Ground-state positivity for the transverse-field Ising model on a square

Each site has a spin ½ with Pauli matrices X, Y, Z, and a string is a product of these. Without a trial state, bound ⟨O⟩ from below in every ground state, for
  (a) H = 3Z₁Z₂ + 3Z₁Z₄ + 3Z₂Z₃ + 3Z₃Z₄ − 2X₁ − 2X₂ − 2X₃ − 2X₄
    O = X₂
  (b) H = 3Z₁Z₂ + 3Z₁Z₄ + 3Z₂Z₃ + 3Z₃Z₄ − 4X₁ − 4X₂ − 4X₃ − 4X₄
    O = X₃
  (c) H = −3Z₁Z₂ − 3Z₁Z₄ − 3Z₂Z₃ − 3Z₃Z₄ − 5X₁ − 5X₂ − 5X₃ − 5X₄
    O = X₃

Lower bounds are rounded down. Percentages come from the rounded numbers as printed.

(a) No operator A can lower a ground state's energy E₀, so ⟨A†[H, A]⟩ = ⟨A†(H − E₀)A⟩ ≥ 0. Write Re for the Hermitian part. Squares have nonnegative means in any state. Take
  A₁ = 3Z₂ − iY₂
    [H, A₁] = −6Z₁X₂ − 6X₂Z₃ + 12iY₂ − 4Z₂
    Re(A₁†[H, A₁]) = −24 − 6Z₁Z₂ − 6Z₂Z₃ + 40X₂
  A₂ = 5Y₂ + 2iZ₂ + 2iZ₁X₂ + 3iX₂Z₃
    A₂†A₂ = 42 − 20X₂ + 20Z₁Z₂ + 30Z₂Z₃ + 12Z₁Z₃
Let W = 5Re(A₁†[H, A₁]) + A₂†A₂, and compare it with O term by term:
operator | coefficient in W | in 180·O
X₂ | 5·40 − 20 = 180 | 180
Z₁Z₂ | 5·(−6) + 20 = −10 | 0
Z₂Z₃ | 5·(−6) + 30 = 0 | 0
Z₁Z₃ | 12 | 0
1 | 5·(−24) + 42 = −78 | 0
So 180·O = W + 78 + 10Z₁Z₂ − 12Z₁Z₃. As ⟨W⟩ ≥ 0 and no string's mean exceeds 1 in size, ⟨O⟩ ≥ (78 − 10 − 12)/180 = 14/45 ≥ 0.3111.

Numerically (uncertified) the mean is 0.416, of which the bound proves 75%.

(b) Take
  A₁ = 2Z₃ − iY₃
    [H, A₁] = −6Z₂X₃ − 6X₃Z₄ + 16iY₃ − 8Z₃
    Re(A₁†[H, A₁]) = −32 − 6Z₂Z₃ − 6Z₃Z₄ + 40X₃
  A₂ = 3 + 4Z₂Z₃ − 2iZ₂Y₃
    A₂†A₂ = 29 + 24Z₂Z₃ − 16X₃
Let W = 4Re(A₁†[H, A₁]) + A₂†A₂:
operator | in W | in 144·O
X₃ | 4·40 − 16 = 144 | 144
Z₂Z₃ | 4·(−6) + 24 = 0 | 0
Z₃Z₄ | 4·(−6) = −24 | 0
1 | 4·(−32) + 29 = −99 | 0
So 144·O = W + 99 + 24Z₃Z₄. Thus ⟨O⟩ ≥ (99 − 24)/144 = 25/48 ≥ 0.5208.

Numerically the mean is 0.804, of which the bound proves 65%.

(c) A commutator with H has mean 0 in any eigenstate. Take
  A₁ = 9Z₃ − 5iY₃ + Z₄
    [H, A₁] = 30Z₂X₃ + 30X₃Z₄ − 50Z₃ + 90iY₃ + 10iY₄
    Re(A₁†[H, A₁]) = −900 + 150Z₂Z₃ + 100Z₃Z₄ + 1090X₃ + 10X₄ + 30Z₂X₃Z₄ − 50Y₃Y₄
  A₂ = 3X₃ − 3Z₂Z₃ + 3iZ₂Y₃ + iY₃Z₄
    A₂†A₂ = 28 − 18Z₂Z₃ − 6Z₃Z₄ − 18X₃ − 6Z₂X₃Z₄ + 6Z₂Z₄
  i[H, Y₃Z₄]/2 = −3Z₂X₃Z₄ − 3X₃ + 5Z₃Z₄ − 5Y₃Y₄, whose mean is 0
Let W = Re(A₁†[H, A₁]) + 8A₂†A₂ − 10(i[H, Y₃Z₄]/2):
operator | in W | in 976·O
X₃ | 1090 + 8·(−18) − 10·(−3) = 976 | 976
Z₂Z₃ | 150 + 8·(−18) = 6 | 0
Z₃Z₄ | 100 + 8·(−6) − 10·5 = 2 | 0
X₄ | 10 | 0
Z₂X₃Z₄ | 30 + 8·(−6) − 10·(−3) = 12 | 0
Y₃Y₄ | −50 − 10·(−5) = 0 | 0
Z₂Z₄ | 8·6 = 48 | 0
1 | −900 + 8·28 = −676 | 0
So 976·O = W + 676 − 6Z₂Z₃ − 2Z₃Z₄ − 10X₄ − 12Z₂X₃Z₄ − 48Z₂Z₄. Thus ⟨O⟩ ≥ (676 − 6 − 2 − 10 − 12 − 48)/976 = 299/488 ≥ 0.6127.

Numerically the mean is 0.882, of which the bound proves 69%.